Two strictly correlated electrons in a nanocrystal of 16 cubes

In continuous space, the density ρ is constant on unit cubes, listed with their lowest corners: A (0,1,0) 0.1, B (1,1,0) 0.1, C (1,2,0) 0.1, D (0,3,0) 0.1, E (1,3,0) 0.1, F (1,0,1) 0.1, G (0,1,1) 0.1, H (1,1,1) 0.1, J (1,2,1) 0.2, K (0,0,2) 0.2, L (1,0,2) 0.2, M (0,1,2) 0.1, P (1,1,2) 0.1, Q (2,1,2) 0.1, R (0,2,2) 0.2, Y (1,2,2) 0.1. Pairs at distance d repel with w = 1/d. V is the least mean repulsion of any plan, a joint distribution of the 2 positions with density ρ.

Bounds on V are rounded outwards (lower ones down, upper ones up). Gaps come from the printed numbers.

With ∫rρ = (2.3, 3.5, 3.5) and ∫r²ρ = 19.20, the mean d² of a pair is at most 2(19.20 − 29.79/2) = 8.61, which would need a fixed centre of mass. As w is falling and convex in d², V ≥ 0.340.

A plan on cell centres becomes a continuous one, with the same distances, when all particles slide together across their cells. This one gives V ≤ 0.407:
probability | cells | d² | repulsion, rounded
0.1 | AY | 6 | 0.408
0.1 | BM | 5 | 0.447
0.1 | CL | 8 | 0.354
0.1 | DP | 9 | 0.333
0.1 | EL | 13 | 0.277
0.1 | FR | 6 | 0.408
0.1 | GQ | 5 | 0.447
0.1 | HR | 3 | 0.577
0.2 | JK | 6 | 0.408

For a lower bound, take any plan and round each coordinate up or down at random, independently and without bias, to a mesh of spacing h. That adds a variance of h²/6 on average, so if w″ ≤ κ the repulsion rises by at most κh²/6 for each pair and axis, or κh²/2 in all. Lowering 1/d to (3c² − d²)/(2c³) for d < c makes κ = 2/c³. Whatever the plan, each cell's weight goes equally to its corners, giving node occupations m. So for any potential u on the nodes, the rounded plan costs at least the mesh bound, Σmu + min(repulsion − Σu), minimized over all their configurations. For h = 1 and c = 2.9, with an optimal u rounded:
y = 1, z = 0, x = 0, 1, 2: m = 0.0125, 0.025, 0.0125; u = 0.065, 0.097, 0.082
y = 2, z = 0, x = 0, 1, 2: m = 0.0125, 0.0375, 0.025; u = 0.075, 0.114, 0.097
y = 3, z = 0, x = 0, 1, 2: m = 0.0125, 0.0375, 0.025; u = 0.046, 0.075, 0.065
y = 4, z = 0, x = 0, 1, 2: m = 0.0125, 0.025, 0.0125; u = 0, 0.01, 0
y = 0, z = 1, x = 1, 2: m = 0.0125, 0.0125; u = 0.105, 0.09
y = 1, z = 1, x = 0, 1, 2: m = 0.025, 0.0625, 0.0375; u = 0.131, 0.188, 0.153
y = 2, z = 1, x = 0, 1, 2: m = 0.025, 0.0875, 0.0625; u = 0.143, 0.209, 0.169
y = 3, z = 1, x = 0, 1, 2: m = 0.0125, 0.0625, 0.05; u = 0.091, 0.138, 0.123
y = 4, z = 1, x = 0, 1, 2: m = 0.0125, 0.025, 0.0125; u = 0.025, 0.049, 0.034
y = 0, z = 2, x = 0, 1, 2: m = 0.025, 0.0625, 0.0375; u = 0.081, 0.12, 0.105
y = 1, z = 2, x = 0, 1, 2, 3: m = 0.05, 0.1125, 0.075, 0.0125; u = 0.152, 0.209, 0.184, 0.086
y = 2, z = 2, x = 0, 1, 2, 3: m = 0.05, 0.1125, 0.075, 0.0125; u = 0.172, 0.229, 0.205, 0.103
y = 3, z = 2, x = 0, 1, 2: m = 0.025, 0.0625, 0.0375; u = 0.111, 0.153, 0.138
y = 0, z = 3, x = 0, 1, 2: m = 0.025, 0.05, 0.025; u = 0.061, 0.081, 0.066
y = 1, z = 3, x = 0, 1, 2, 3: m = 0.0375, 0.075, 0.05, 0.0125; u = 0.106, 0.144, 0.127, 0.066
y = 2, z = 3, x = 0, 1, 2, 3: m = 0.0375, 0.0625, 0.0375, 0.0125; u = 0.122, 0.161, 0.144, 0.076
y = 3, z = 3, x = 0, 1, 2: m = 0.025, 0.0375, 0.0125; u = 0.077, 0.106, 0.087
Rounded down, Σmu is 0.2758 and the minimum is 0.0577, with particles at (0, 1, 2) and (2, 2, 2).

Finer meshes, with upper bounds from sliding plans across cells of side h (the best of which stands for V in gap/V), give
h | nodes | c | mesh bound | κh²/2, rounded up | V ≥ | V ≤ | gap/V | time
1 | 54 | 2.9 | 0.333 | 0.042 | 0.291 | 0.407 | 31% | 0.02 s
1/2 | 255 | 2.6 | 0.358 | 0.015 | 0.343 | 0.379 | 9.7% | 0.1 s
1/3 | 700 | 2.6 | 0.3619 | 0.0064 | 0.3555 | 0.3736 | 4.9% | 0.6 s
1/4 | 1485 | 2.5 | 0.3650 | 0.0040 | 0.3610 | 0.3717 | 2.9% | 3 s

Averages over the finest plan (uncertified):
one electron in | its partner's position | distance
A, around (0.5, 1.5, 0.5) | (1.7, 1.8, 2.6) | 2.6
B, around (1.5, 1.5, 0.5) | (0.7, 2.0, 2.7) | 2.6
C, around (1.5, 2.5, 0.5) | (0.9, 1.0, 2.7) | 2.9
D, around (0.5, 3.5, 0.5) | (1.6, 1.2, 2.2) | 3.1
E, around (1.5, 3.5, 0.5) | (0.9, 1.1, 2.1) | 3.1
F, around (1.5, 0.5, 1.5) | (0.8, 2.7, 2.2) | 2.6
G, around (0.5, 1.5, 1.5) | (2.3, 2.1, 2.3) | 2.6
H, around (1.5, 1.5, 1.5) | (0.4, 2.5, 2.1) | 2.6
J, around (1.5, 2.5, 1.5) | (0.8, 0.4, 2.5) | 2.6
K, around (0.5, 0.5, 2.5) | (1.6, 2.5, 1.4) | 2.7
L, around (1.5, 0.5, 2.5) | (1.0, 2.8, 1.2) | 2.8
M, around (0.5, 1.5, 2.5) | (1.8, 2.3, 0.6) | 2.7
P, around (1.5, 1.5, 2.5) | (0.7, 2.6, 0.3) | 2.9
Q, around (2.5, 1.5, 2.5) | (0.4, 1.7, 1.5) | 2.5
R, around (0.5, 2.5, 2.5) | (1.7, 0.9, 1.3) | 2.5
Y, around (1.5, 2.5, 2.5) | (0.7, 0.9, 1.1) | 2.6